Temple's inequality by Wick ordering in two dimensions

(a) A particle in two dimensions has H = −∇² + V with V = x⁴ + x²y²/10 + y⁴/2 + 4x² − xy/5 + y² (ħ²/2m = 1). E₀ is its lowest energy. Enclose E₀ from the mean and variance of H in a Gaussian.
(b) As in (a), with V = x⁴ + x²y²/5 + y⁴/2 + 4x² − xy/5 + y².
(c) As in (a), with V = x⁴ + x²y²/4 + y⁴/2 + 4x² − xy/5 + y².

Bounds are rounded outwards (lower ones down, upper ones up), and energy variances are rounded up. Gaps and percentages come from the rounded numbers as printed.

(a) The ground state is unchanged by every reversal of coordinates that keeps V; let E₁ be the next such level. With V₀ = 4x² + 9y²/4,
  V − V₀ = (x² − y²/20)² + (199/400)(y² − 250/199)² + (1/5)(xy − 1/2)² − 831/995
V₀'s first such excited state is the one that grows as y² times its Gaussian, at 2 + 3/2 + 3 + 3 = 19/2, so E₁ ≥ 19/2 − 831/995 > 43/5 = ρ. If E₁ ≥ ρ, then (H − E₀)(H − ρ) ≥ 0, so a state of mean energy η < ρ and variance σ² gives Temple's bounds η − σ²/(ρ − η) ≤ E₀ ≤ η.

If a Gaussian φ² gives x the variance α, the Wick powers :x²: = x² − α, :x³: = x³ − 3αx and :x⁴: = x⁴ − 6αx² + 3α² are orthogonal, with ⟨(:xⁿ:)²⟩ = n!αⁿ. Mixed powers are their products. In them, the constant term of Hφ/φ is η and the rest gives σ².

Take φ = e^(−5x²/4 − 3y²/4), with variances (1/5, 1/3). Then
  Hφ/φ = x⁴ + x²y²/10 + y⁴/2 − 9x²/4 − xy/5 − 5y²/4 + 4
    = :x⁴: + (1/10):x²y²: + (1/2):y⁴: − (61/60):x²: − (1/5):xy: − (23/100):y²: + 257/75
  σ² = (24/625) + (1/10)²(4/225) + (1/2)²(8/27) + (61/60)²(2/25) + (1/5)²(1/15) + (23/100)²(2/9) ≤ 0.21
with 39% of that from :x²:. So η = 257/75 and E₀ ≥ 257/75 − 0.21/(43/5 − 257/75) > 3.386.

Take φ = e^(−9x²/8 − 3y²/4), with variances (2/9, 1/3). Then
  Hφ/φ = x⁴ + x²y²/10 + y⁴/2 − 17x²/16 − xy/5 − 5y²/4 + 15/4
    = :x⁴: + (1/10):x²y²: + (1/2):y⁴: + (73/240):x²: − (1/5):xy: − (41/180):y²: + 1231/360
  σ² = (128/2187) + (1/10)²(16/729) + (1/2)²(8/27) + (73/240)²(8/81) + (1/5)²(2/27) + (41/180)²(2/9) ≤ 0.157
with 47% of that from :y⁴:. So η = 1231/360 and E₀ ≥ 1231/360 − 0.157/(43/5 − 1231/360) > 3.389.

So 3.389 ≤ E₀ ≤ 3.420, a gap of 0.91% of the zero-point energy. Numerically (uncertified) E₀ ≈ 3.4080. On the same scale the lower bounds 3.386 and 3.389 miss it by 0.65% and 0.56%, and the upper bounds 3.427 and 3.420 by 0.56% and 0.35%.

(b) With V₀ = 4x² + 9y²/4,
  V − V₀ = (x² − 3y²/20 − 1/4)² + (191/400)(y² − 265/191)² + (1/2)(xy − 1/5)² + x²/2 − 4783/4775
V₀'s first such excited state is the one that grows as y² times its Gaussian, at 2 + 3/2 + 3 + 3 = 19/2, so E₁ ≥ 19/2 − 4783/4775 > 42/5 = ρ.

Take φ = e^(−5x²/4 − 3y²/4), with variances (1/5, 1/3). Then
  Hφ/φ = x⁴ + x²y²/5 + y⁴/2 − 9x²/4 − xy/5 − 5y²/4 + 4
    = :x⁴: + (1/5):x²y²: + (1/2):y⁴: − (59/60):x²: − (1/5):xy: − (21/100):y²: + 103/30
  σ² = (24/625) + (1/5)²(4/225) + (1/2)²(8/27) + (59/60)²(2/25) + (1/5)²(1/15) + (21/100)²(2/9) ≤ 0.204
with 38% of that from :x²:. So η = 103/30 and E₀ ≥ 103/30 − 0.204/(42/5 − 103/30) = 75817/22350 > 3.3922.

Take φ = e^(−7x²/6 − 3y²/4), with variances (3/14, 1/3). Then
  Hφ/φ = x⁴ + x²y²/5 + y⁴/2 − 13x²/9 − xy/5 − 5y²/4 + 23/6
    = :x⁴: + (1/5):x²y²: + (1/2):y⁴: − (29/315):x²: − (1/5):xy: − (29/140):y²: + 2518/735
  σ² = (243/4802) + (1/5)²(1/49) + (1/2)²(8/27) + (29/315)²(9/98) + (1/5)²(1/14) + (29/140)²(2/9) ≤ 0.139
with 53% of that from :y⁴:. So η = 2518/735 and E₀ ≥ 2518/735 − 0.139/(42/5 − 2518/735) > 3.3979.

So 3.3979 ≤ E₀ ≤ 3.4259, a gap of 0.82% of the zero-point energy. Numerically (uncertified) E₀ ≈ 3.41558. On the same scale the lower bounds 3.3922 and 3.3979 miss it by 0.68% and 0.52%, and the upper bounds 3.4334 and 3.4259 by 0.52% and 0.30%.

(c) With V₀ = 4x² + 9y²/4,
  V − V₀ = (x² − y²/8 − 1/4)² + (31/64)(y² − 42/31)² + (1/2)(xy − 1/5)² + x²/2 − 753/775
V₀'s first such excited state is the one that grows as y² times its Gaussian, at 2 + 3/2 + 3 + 3 = 19/2, so E₁ ≥ 19/2 − 753/775 > 17/2 = ρ.

Take φ = e^(−5x²/4 − 3y²/4), with variances (1/5, 1/3). Then
  Hφ/φ = x⁴ + x²y²/4 + y⁴/2 − 9x²/4 − xy/5 − 5y²/4 + 4
    = :x⁴: + (1/4):x²y²: + (1/2):y⁴: − (29/30):x²: − (1/5):xy: − (1/5):y²: + 1031/300
  σ² = (24/625) + (1/4)²(4/225) + (1/2)²(8/27) + (29/30)²(2/25) + (1/5)²(1/15) + (1/5)²(2/9) ≤ 0.2
with 37% of that from :x²:. So η = 1031/300 and E₀ ≥ 1031/300 − 0.2/(17/2 − 1031/300) > 3.397.

Take φ = e^(−9x²/8 − 3y²/4), with variances (2/9, 1/3). Then
  Hφ/φ = x⁴ + x²y²/4 + y⁴/2 − 17x²/16 − xy/5 − 5y²/4 + 15/4
    = :x⁴: + (1/4):x²y²: + (1/2):y⁴: + (17/48):x²: − (1/5):xy: − (7/36):y²: + 247/72
  σ² = (128/2187) + (1/4)²(16/729) + (1/2)²(8/27) + (17/48)²(8/81) + (1/5)²(2/27) + (7/36)²(2/9) ≤ 0.158
with 47% of that from :y⁴:. So η = 247/72 and E₀ ≥ 247/72 − 0.158/(17/2 − 247/72) > 3.399.

So 3.399 ≤ E₀ ≤ 3.431, a gap of 0.94% of the zero-point energy. Numerically (uncertified) E₀ ≈ 3.4194. On the same scale the lower bounds 3.397 and 3.399 miss it by 0.66% and 0.60%, and the upper bounds 3.437 and 3.431 by 0.51% and 0.34%.